Consistent marginals for a spin-½ chain with XYY, YZY and YY terms

Each site n ∈ ℤ has a spin ½, with Pauli matrices Xₙ, Yₙ, Zₙ, and

H = Σₙ [XₙYₙ₊₁Yₙ₊₂ − 0.5 YₙZₙ₊₁Yₙ₊₂ + 0.75 YₙYₙ₊₁].

Bound the ground-state energy per site, e, by requiring a cluster's density matrix to look translation invariant.

Gaps and percentages come from the printed, rounded numbers, unless stated otherwise.

On sites 1, 2, 3, sharing each term equally among its copies gives

K = X₁Y₂Y₃ − (1/2) Y₁Z₂Y₃ + (3/8) (Y₁Y₂ + Y₂Y₃),

whose translates add up to H. The lowest of the 8 levels of K is −3√5/4 ≈ −1.6771. So e ≥ −1.678 (bounds are verified and rounded outwards). Averaged over translations, the true state has the same reduced density matrix (marginal) on sites 1, 2 and on 2, 3, and minimizing ⟨K⟩ under that condition raises the bound to −1.412. To see what matters, each row below requires one more operator to have the same mean on all its copies in the cluster. Each was picked for its gain and simplicity, from up to 13 tried at that step.

operator | copies' means in the previous optimal density matrix | e ≥ | part of the full gain so far | lost if only this row is dropped (from unrounded values)
Xₙ | 0.59, 0.00, 0.00 | −1.588 | 34% | 43%
ZₙXₙ₊₁ | 0.97, −0.10 | −1.439 | 90% | 62%
Zₙ | 0.01, 0.22, 0.13 | −1.430 | 93% | 6%
YₙYₙ₊₁ | −0.30, −0.18 | −1.421 | 97% | 5%
XₙXₙ₊₁ | −0.16, 0.06 | −1.417 | 98% | 2%

The multipliers of these conditions add terms that cancel between translates. Rounded, they give the certificate

K′ = X₁Y₂Y₃ − 0.5 Y₁Z₂Y₃ + 0.2 Y₁Y₂ + 0.55 Y₂Y₃ + 0.5 X₁ − 0.15 X₂ − 0.35 X₃ + 0.25 Z₁X₂ − 0.25 Z₂X₃ − 0.1 Z₁ + 0.2 Z₂ − 0.1 Z₃ − 0.05 X₁X₂ + 0.05 X₂X₃.

The lowest of the 8 levels of K′ is −1.4306. So e ≥ −1.431. The last row's −1.417 uses the multipliers before rounding, and the full −1.412 uses all the conditions, in separate certificates.

Matrix-product states of bond dimension χ give e ≤ −1.005 (χ = 2), −1.0528 (χ = 4), −1.05999 (χ = 8) and −1.06015 (χ = 16 to 32). The best product state found has −1.00570, so the correlation energy is about 0.05445. The table's three lower bounds impose no condition, equal means for the terms of H, and equal marginals. The gap from the third to −1.06015 is given relative to the correlation energy.

cluster | states | no condition | terms of H | marginals | gap | time
1, 2, 3 | 8 | −1.678 | −1.641 | −1.412 | 646% | 0.3 s
1…4 | 16 | −1.331 | −1.232 | −1.099 | 71% | 0.01 s
1…5 | 32 | −1.215 | −1.127 | −1.0660 | 11% | 0.02 s
1…6 | 64 | −1.180 | −1.102 | −1.0660 | 11% | 0.09 s
1…7 | 128 | −1.157 | −1.089 | −1.06079 | 1.2% | 2 s

Hence −1.06079 ≤ e ≤ −1.06015. The lower bound comes from the marginals on sites 1…7, by a separate certificate that is not printed. On sites 1…7, operators outside H close 98% of the gap left at −1.089.

uncertified mean | optimum on 3 spins | on 7 | trial state
XₙYₙ₊₁Yₙ₊₂ | −0.955 | −0.366 | −0.365
YₙZₙ₊₁Yₙ₊₂ | 0.660 | 0.286 | 0.281
YₙYₙ₊₁ | −0.169 | −0.736 | −0.740
Xₙ | 0.142 | 0.295 | 0.296
ZₙXₙ₊₁ | 0.679 | 0.217 | 0.209
Zₙ | 0.106 | 0.224 | 0.225
XₙXₙ₊₁ | −0.135 | −0.051 | −0.045

The optimum has entropy 0.96 bits on sites 1, 2, 3 but 1.53 on 1, 2, a drop that no translation-invariant state can have. On 1…7 the drop is 0.17 bits.

With coefficient g on O = YₙYₙ₊₁, equal marginals within sites 1…6 and freshly optimized trial states with χ ≤ 16 give:

g | e ≥ | e ≤ | product state | gap | ⟨O⟩ at the optimum | in the trial state
0.375 | −0.848 | −0.826 | −0.702 | 18% | −0.409 | −0.447
0.75 | −1.0660 | −1.06015 | −1.00570 | 11% | −0.716 | −0.740
1.125 | −1.3611 | −1.3596 | −1.3313 | 5.3% | −0.839 | −0.844
1.5 | −1.68762 | −1.68718 | −1.67093 | 2.7% | −0.896 | −0.897
2.25 | −2.381803 | −2.381733 | −2.375261 | 1.1% | −0.947 | −0.947